Moment hierarchy for the transverse-field Ising ferromagnet on the bilayer square-octagon lattice, J = (−1, −1, −1), h = 2

Spins 1/2 with Pauli matrices X, Y, Z sit on the infinite bilayer square-octagon lattice. Its 2D cell has eight sites (A1 to A8), and A3(0,−1) is A3 shifted by (0,−1) cells. Each cell's 16 bonds form three symmetry classes:
class 1, J₁ = −1: A1–A2, A1–A4, A2–A3, A3–A4, A5–A6, A5–A7, A6–A8, A7–A8 (in a layer, making squares)
class 2, J₂ = −1: A1–A3(0,−1), A2–A4(−1,0), A5–A8(0,1), A6–A7(1,0) (in a layer, making dimers)
class 3, J₃ = −1: A1–A8, A2–A7, A3–A5, A4–A6 (rungs, making dimers)
H = Σ J ZᵢZⱼ − h Σ Xᵢ counts each bond once, with h = 2. Bound the ground-state energy per site, e.

Bounds and proved ranges are rounded outwards (lower ends down, upper ends up). Gaps and percentages come from the printed numbers.

Let z₁, z₂, z₃ be the means of ⟨ZZ⟩ over each class and x that of ⟨X⟩ over the sites. Then e = −z₁ − 0.5 z₂ − 0.5 z₃ − 2x. Squares give a first bound. Products are symmetrized, so that anticommuting strings cancel, and a string outside H is bounded by ±1.
Call A1 site 0 and A2, A4, A3(0,−1), A8 sites 1 to 4, with T₁ = Z₀Z₁+Z₀Z₂, T₂ = Z₀Z₃, T₃ = Z₀Z₄ and T₄ = X₀. For V = −1.41 + 0.25 T₁ + 0.25 T₂ + 0.25 T₃ + T₄,
  0 ≤ V² = 1.9881 − 0.705 T₁ − 0.705 T₂ − 0.705 T₃ − 2.82 T₄ + 0.0625 T₁² + 0.125 T₁T₂ + 0.125 T₁T₃ + 0.5 T₁T₄ + 0.0625 T₂² + 0.125 T₂T₃ + 0.5 T₂T₄ + 0.0625 T₃² + 0.5 T₃T₄ + T₄².
On average T₁ = 2z₁, T₂ = z₂, T₃ = z₃, T₄ = x, T₁² ≤ 4, T₁T₂ ≤ 2, T₁T₃ ≤ 2, T₁T₄ = 0, T₂² = 1, T₂T₃ ≤ 1, T₂T₄ = 0, T₃² = 1, T₃T₄ = 0 and T₄² = 1, so −1.41 z₁ − 0.705 z₂ − 0.705 z₃ − 2.82 x ≥ −3.9881.
Multiplying by 0.7092 gives e ≥ −2.82837 + R, with the remainder R = −0.00003 z₁ − 0.00002 z₂ − 0.00002 z₃ − 0.00006 x (rounded away from zero). Since z₁ ≤ 1, z₂ ≤ 1, z₃ ≤ 1 and x ≤ 1, R ≥ −0.00013. So e ≥ −2.8285.

Any state bounds e from above. These repeat a unit along the given cell vectors, perhaps with commuting or disjoint gates on top, so that interval arithmetic can evaluate them on the infinite lattice.
optimized unit | repeated by | e ≤
eight unentangled spins | (1,0) (0,1) | −2.5 + 10⁻⁶
eight spins with 16 commuting gates exp(−iθSᶻSᶻ), one a bond, in local axes | (1,0) (0,1) | −2.5104
one 16-site cluster | (1,1) (1,−1) | −2.5088
one 16-site cluster joined by three 4-site gates | (1,1) (1,−1) | −2.5112

The matrix ⟨P†Q⟩ over any list of operators is positive semidefinite in every state. A ground state averaged over symmetries keeps its energy, so entries can be equated under translations and 16 point operations, and many vanish or coincide by spin symmetries and time reversal. Optimizing over the remaining entries, or moments, is a semidefinite program, whose dual certificate is verified in interval arithmetic. The list is centred on A1, with 1 included, and reach is the sum of an operator's sites' distances from the centre, in bonds. For example, with A1, A2, A3(0,−1), A8 as sites 0 to 3, the matrix's real part includes
P \ Q | Z₀ | Z₁ | Z₂ | Z₃ | iY₀
Z₀ | 1 | z₁ | z₂ | z₃ | x
Z₁ | z₁ | 1 | ⟨Z₁Z₂⟩ | ⟨Z₁Z₃⟩ | 0
Z₂ | z₂ | ⟨Z₁Z₂⟩ | 1 | ⟨Z₂Z₃⟩ | 0
Z₃ | z₃ | ⟨Z₁Z₃⟩ | ⟨Z₂Z₃⟩ | 1 | 0
iY₀ | x | 0 | 0 | 0 | 1

rung | operators added (how many) | moments | e ≥ | relative gap to −2.5112 | uncertified z₁, z₂, z₃, x | seconds
1 | X, Y, Z to reach 1 (15); H's own bond strings to reach 1 (4) | 29 | −2.6130 | 4.1% | 0.71, 0.71, 0.71, 0.60 | <0.1
2 | X, Y, Z to reach 2 (39); H's own bond strings to reach 3 (16) | 129 | −2.5608 | 2.0% | 0.72, 0.72, 0.72, 0.56 | <0.1
3 | other Pauli strings on bonds to reach 1 (32) | 252 | −2.5337 | 0.90% | 0.71, 0.71, 0.72, 0.55 | 0.1
4 | products of spins two steps apart to reach 2 (126) | 911 | −2.5230 | 0.47% | 0.72, 0.72, 0.72, 0.55 | 0.9
5 | three-spin products to reach 2 (162) | 1075 | −2.5191 | 0.31% | 0.72, 0.72, 0.72, 0.54 | 3
6 | X, Y, Z to reach 3 (78); H's own bond strings to reach 5 (36); other Pauli strings on bonds to reach 3 (128) | 4444 | −2.5155 | 0.17% | 0.72, 0.72, 0.72, 0.53 | 26
Three-spin products live on connected triples.

Starting from rung 5's −2.5191, each group of operators is either dropped or extended by one shell, and the extensions' gains were used to choose rung 6:
operators | e ≥ if dropped | next reach (how many) | moments | e ≥ if extended
X, Y, Z | −2.5193 | 3 (78) | 2318 | −2.5171
H's own bond strings | −2.5204 | 5 (36) | 1799 | −2.5191
other Pauli strings on bonds | −2.5195 | 3 (128) | 2920 | −2.5169
products of spins two steps apart | −2.5237 | not run | – | –
three-spin products | −2.5230 | not run | – | –
Dropping products of spins two steps apart costs most, 0.0046 or 58% of that rung's gap. Of the extensions that were run, that of other Pauli strings on bonds gains most, 0.0022 or 28% of that rung's gap. Adding other Pauli strings on bonds gained 0.0271 at first, but only 0.0004 of that is lost by dropping them now.

Rung 6 raises the −2.8285 worked out above to −2.5155, with a separate certificate that isn't printed. So −2.5155 ≤ e ≤ −2.5112, which is 0.0112 to 0.0155 below the unentangled state's −2.5. Quantum Monte Carlo on 800 sites at temperature 1/10 gives an uncertified −2.5108 ± 0.0004, which is 0.0004 above the upper bound, but within its error of it. Minimizing and maximizing a mean under rung 5 and e ≤ −2.5112 bounds it too.
symmetry-averaged mean | rung 6, uncertified | best trial state | proved range
z₁ | 0.724 | 0.732 | 0.639 to 0.785
z₂ | 0.724 | 0.732 | 0.635 to 0.787
z₃ | 0.724 | 0.732 | not run
x | 0.534 | 0.524 | 0.471 to 0.614
ZZ on A1–A3 (2 steps) | 0.711 | not run | 0.614 to 0.780
ZZ on A1–A6 (2 steps) | 0.711 | not run | 0.616 to 0.778
ZZ on A1–A5 (3 steps) | 0.708 | not run | 0.605 to 0.782
ZZ on A1–A6(−1,0) (3 steps) | 0.708 | not run | not run
ZZ on A1–A3(1,−1) (4 steps) | 0.709 | not run | not run

At other values of h, rung 5 and a state with commuting gates, its repeating unit and angles chosen afresh for each row, give these bounds, beside the rung's uncertified means:
h | e ≥ | e ≤ | relative gap | z₁ | z₂ | z₃ | x | ZZ on A1–A3
0.5 | −2.0314 | −2.0312 | 0.0098% | 0.98 | 0.98 | 0.98 | 0.13 | 0.98
1 | −2.1260 | −2.1256 | 0.019% | 0.94 | 0.94 | 0.94 | 0.25 | 0.94
1.5 | −2.2866 | −2.2845 | 0.092% | 0.85 | 0.85 | 0.85 | 0.39 | 0.85
2.5 | −2.8315 | −2.8071 | 0.87% | 0.53 | 0.53 | 0.53 | 0.71 | 0.50
3 | −3.2243 | −3.1802 | 1.4% | 0.33 | 0.33 | 0.34 | 0.85 | 0.27
4 | −4.1408 | −4.1204 | 0.50% | 0.17 | 0.16 | 0.17 | 0.95 | 0.09